The Neumann gap of a polyomino of 23 squares

· · · · A · · ·
· · · B C D · ·
E F · G H I J ·
K L M N O P Q R
· · S · T U V ·
· · · · · · W ·

With ∂ψ/∂n = 0 on the boundary of these 23 unit squares, the continuum −∇² has λ₁ = 0. Bound λ₂. Where does the comparison with a graph lose?

Bounds are rounded outwards (lower ones down, upper ones up). Widths come from the printed bounds.

Let m be the mean of ψ on a square. Over adjacent pairs, Σ(m − m′)² ≤ ∫|∇ψ|², and the variance within the squares is at most ∫|∇ψ|²/π². Adding the variances between and within them gives 1/λ₂ ≤ 1/a + 1/π², where a is the gap of the squares' graph Laplacian.

Dropping BG, DI, EK, GN, IP, JQ, TU and UV leaves a tree. Join every pair of squares by its path. By Cauchy–Schwarz, 23/a is at most the largest total length of the paths through one link.

link | smaller side | sizes | each side's summed distances to it | total length
NO | EFKLMNS | 7, 16 | 15, 35 | 7×16 + 16×15 + 7×35 = 597
HO | ABCDGHIJ | 8, 15 | 11, 38 | 8×15 + 15×11 + 8×38 = 589
MN | EFKLMS | 6, 17 | 9, 51 | 6×17 + 17×9 + 6×51 = 561
OP | PQRUVW | 6, 17 | 9, 42 | 6×17 + 17×9 + 6×42 = 507
LM | EFKL | 4, 19 | 4, 69 | 4×19 + 19×4 + 4×69 = 428
PQ | QRVW | 4, 19 | 4, 60 | 4×19 + 19×4 + 4×60 = 392
CH | ABCD | 4, 19 | 3, 57 | 4×19 + 19×3 + 4×57 = 361
FL | EF | 2, 21 | 1, 89 | 2×21 + 21×1 + 2×89 = 241
QV | VW | 2, 21 | 1, 80 | 2×21 + 21×1 + 2×80 = 223
HI | IJ | 2, 21 | 1, 61 | 2×21 + 21×1 + 2×61 = 185
EF | E | 1, 22 | 0, 110 | 22 + 110 = 132
VW | W | 1, 22 | 0, 101 | 22 + 101 = 123
KL | K | 1, 22 | 0, 91 | 22 + 91 = 113
IJ | J | 1, 22 | 0, 82 | 22 + 82 = 104
QR | R | 1, 22 | 0, 82 | 22 + 82 = 104
AC | A | 1, 22 | 0, 78 | 22 + 78 = 100
BC | B | 1, 22 | 0, 78 | 22 + 78 = 100
CD | D | 1, 22 | 0, 78 | 22 + 78 = 100
MS | S | 1, 22 | 0, 76 | 22 + 76 = 98
PU | U | 1, 22 | 0, 67 | 22 + 67 = 89
GH | G | 1, 22 | 0, 63 | 22 + 63 = 85
OT | T | 1, 22 | 0, 56 | 22 + 56 = 78

So a ≥ 23/597 and λ₂ ≥ 0.0383. The full Laplacian has the diagonal (1, 2, 4, 2, 2, 2, 3, 4, 4, 2, 2, 3, 3, 3, 4, 4, 4, 1, 1, 2, 3, 3, 1). With 0.0903 taken off it, the pivots are 0.910, 1.91, 2.29, 1.47, 1.91, 1.39, 2.23, 2.59, 2.48, 1.51, 1.19, 0.591, 1.22, 1.43, 2.14, 2.38, 2.34, 0.482, −1.04, 1.58, 1.60, 1.10, 0.0025. Only S's is negative, so a > 0.0903 and λ₂ ≥ 0.0894. From above, try a bilinear ψ with these corner values:

  ·   ·   ·   ·  −6  −6   ·   ·   ·
  ·   ·   ·  −4  −5  −6  −7   ·   ·
 24  23  22  −3  −4  −6  −8  −9   ·
 24  22  18   4  −2  −6  −9 −10 −11
 24  22  15   9  −3  −7  −9 −10 −11
  ·   ·  12  13  −6  −7 −10 −11   ·
  ·   ·   ·   ·   ·   · −11 −11   ·

Summed from A to W, ∫|∇ψ|² = (4 + 12 + 16 + 16 + 16 + 84 + 220 + 64 + 40 + 12 + 24 + 204 + 670 + 546 + 102 + 40 + 6 + 6 + 88 + 60 + 40 + 12 + 4)/6 = 381, ∫ψ² = (1192 + 582 + 1000 + 1648 + 19468 + 16296 + 160 + 760 + 1912 + 2922 + 19056 + 13440 + 5080 + 408 + 780 + 2182 + 3252 + 3972 + 5434 + 1218 + 2470 + 3606 + 4162)/36 = 9250/3 and ∫ψ = 7/4. Without its mean, ψ gives λ₂ ≤ 0.124. On triangles of diameter h, Crouzeix–Raviart elements with Liu's correction, and conforming linear ones, give these lower and upper bounds:

h | edges | lower | upper | width/upper | time
1 | 154 | 0.096 | 0.128 | 25% | 8 ms
1/2 | 584 | 0.105 | 0.118 | 11% | 20 ms
1/4 | 2272 | 0.1088 | 0.1139 | 4.5% | 40 ms
1/8 | 8960 | 0.1103 | 0.1124 | 1.9% | 0.3 s (also bounding λ₃ to λ₆)

Test each step on an accurate normalized trial state, of energy 0.1113 (uncertified). Its Σ(m − m′)² is 0.09093, which is 82% of that energy. Its means carry 99.2% of the norm, and their Rayleigh quotient on the graph is 0.0917, against a ≈ 0.0904. The largest jumps in m are 0.17 at MN, 0.14 at LM, 0.11 at NO and 0.065 at GN.